Sharing out the kinetic energy in H₈⁷⁺ as a square prism

Nuclei 1–4 (charge 1) are at height z = 0.72, 0.84 from the z axis, at azimuths 0°, 90°, 180° and 270°; nuclei 5–8 (charge 1) are at height z = −0.72, 0.84 from the z axis, at azimuths 0°, 90°, 180° and 270°. They are held fixed. An electron in ℝ³, at distances r₁, …, r₈ from them, has H = −½Δ − 1/r₁ − … − 1/r₈ in atomic units. How well do fragments of fewer than 8 nuclei bound its ground energy E from below?

Bounds are rounded outwards (lower ones down, upper ones up), and distances before "or more" down. Gaps, and the percentages of them closed, come from the printed bounds.

The point group D₄h makes all 8 sites equivalent. The distances are
site | to 1 | to 2 | to 3 | to 4 | to 5 | to 6 | to 7 | to 8
1 | 0 | 1.19 | 1.68 | 1.19 | 1.44 | 1.87 | 2.21 | 1.87

If H is an average of Hamiltonians with charges on fewer sites, E is at least the average of their ground energies, since H's ground state is a trial state for each of these fragments. If each fragment's weight is shared among its images under D₄h, it's enough to match the total charge 8 on {1–8}. Single atoms do best with charge 8 each, which gives E ≥ −32. For more sites, a search with linear programs picks weights, and charges in steps of 0.5. Beyond pairs it skips some sets of sites, favouring the most spread out. Pairs are certified in spheroidal coordinates, larger fragments by Birman–Schwinger.

With nearest-neighbour pairs:
−½Δ − 4/r₁ − 4/r₂ (sites 1.19 apart) ≥ −11.83, weight 1
Its images average to H, so E ≥ −11.83.

With all pairs:
−½Δ − 4/r₁ − 4/r₇ (sites 2.21 apart) ≥ −9.83, weight 1
Its images average to H, so E ≥ −9.83.

With triples:
−½Δ − 2.5/r₁ − 2.5/r₃ − 2.5/r₆ (sites 1.68, 1.87, 1.87 apart) ≥ −6.39, weight 2/3
−½Δ − 3/r₁ − 3/r₃ − 3/r₆ ≥ −8.26, weight 1/3
The charges add up: (2/3)(7.5) + (1/3)(9) = 8 on {1–8}. So E ≥ −(2/3)(6.39) − (1/3)(8.26) ≥ −7.02.

With quadruples:
−½Δ − 2/r₁ − 2/r₃ − 2/r₆ − 2/r₈ (sites 1.68, 1.87, 1.87, 1.87, 1.87, 1.68 apart) ≥ −6.07, weight 1
Its images average to H, so E ≥ −6.07.

With quintuples:
−½Δ − 1.5/r₁ − 1/r₂ − 1.5/r₃ − 1.5/r₆ − 2/r₈ (sites 1.18 or more apart) ≥ −5.56, weight 4/5
−½Δ − 2/r₁ − 1.5/r₂ − 2/r₃ − 2/r₆ − 2.5/r₈ ≥ −7.91, weight 1/5
The charges add up: (4/5)(7.5) + (1/5)(10) = 8 on {1–8}. So E ≥ −(4/5)(5.56) − (1/5)(7.91) ≥ −6.03.

With sextuples:
−½Δ − 1/r₁ − 1/r₂ − 1/r₃ − 1/r₅ − 1/r₇ − 1/r₈ (sites 1.18 or more apart) ≥ −4.17, weight 1/3
−½Δ − 1.5/r₁ − 1.5/r₂ − 1.5/r₃ − 1.5/r₅ − 1.5/r₇ − 1.5/r₈ ≥ −6.82, weight 2/3
The charges add up: (1/3)(6) + (2/3)(9) = 8 on {1–8}. So E ≥ −(1/3)(4.17) − (2/3)(6.82) ≥ −5.94.

All 8 nuclei together, with 18 Sturmian shells each, give −5.7902 ≤ E ≤ −5.7890 in 3.6 s. Gaps are measured from −5.7890.
fragments | site sets tried | lower | gap/(−E) | previous gap closed | added time
atoms | 1 | −32 | 453% | – | –
nearest-neighbour pairs | 1 | −11.83 | 104% | 77% | 0.1 s
all pairs | 5 | −9.83 | 70% | 33% | 0.3 s
triples | 4 | −7.02 | 21% | 70% | 20 s
quadruples | 4 | −6.07 | 4.9% | 77% | 5.8 s
quintuples | 4 | −6.03 | 4.2% | 14% | 20 s
sextuples | 4 | −5.94 | 2.6% | 37% | 17 s

By weight, the chosen pairs are 2.21 apart, against 1.64 over all 28 pairs. Searching again without one pair and its equivalents takes −9.83 to −10.21 for {1,7}. The pair bound lets each fragment choose its own state, with these uncertified moments:
state | ⟨−½Δ⟩ | ⟨1/r⟩ at 1–8
{1,7}, charges 4, 4 | 7.88 | 2.21
all 8 | 1.1 | 0.858
On average they pay 7.88 of kinetic energy for 17.7 of attraction, where the real state pays 1.1 for 6.9.

The nuclei repel by at least 17.98, so the −11.83 from nearest-neighbour pairs, unlike the atoms' bound, puts this geometry above −0.5, the energy of hydrogen and 7 distant bare nuclei.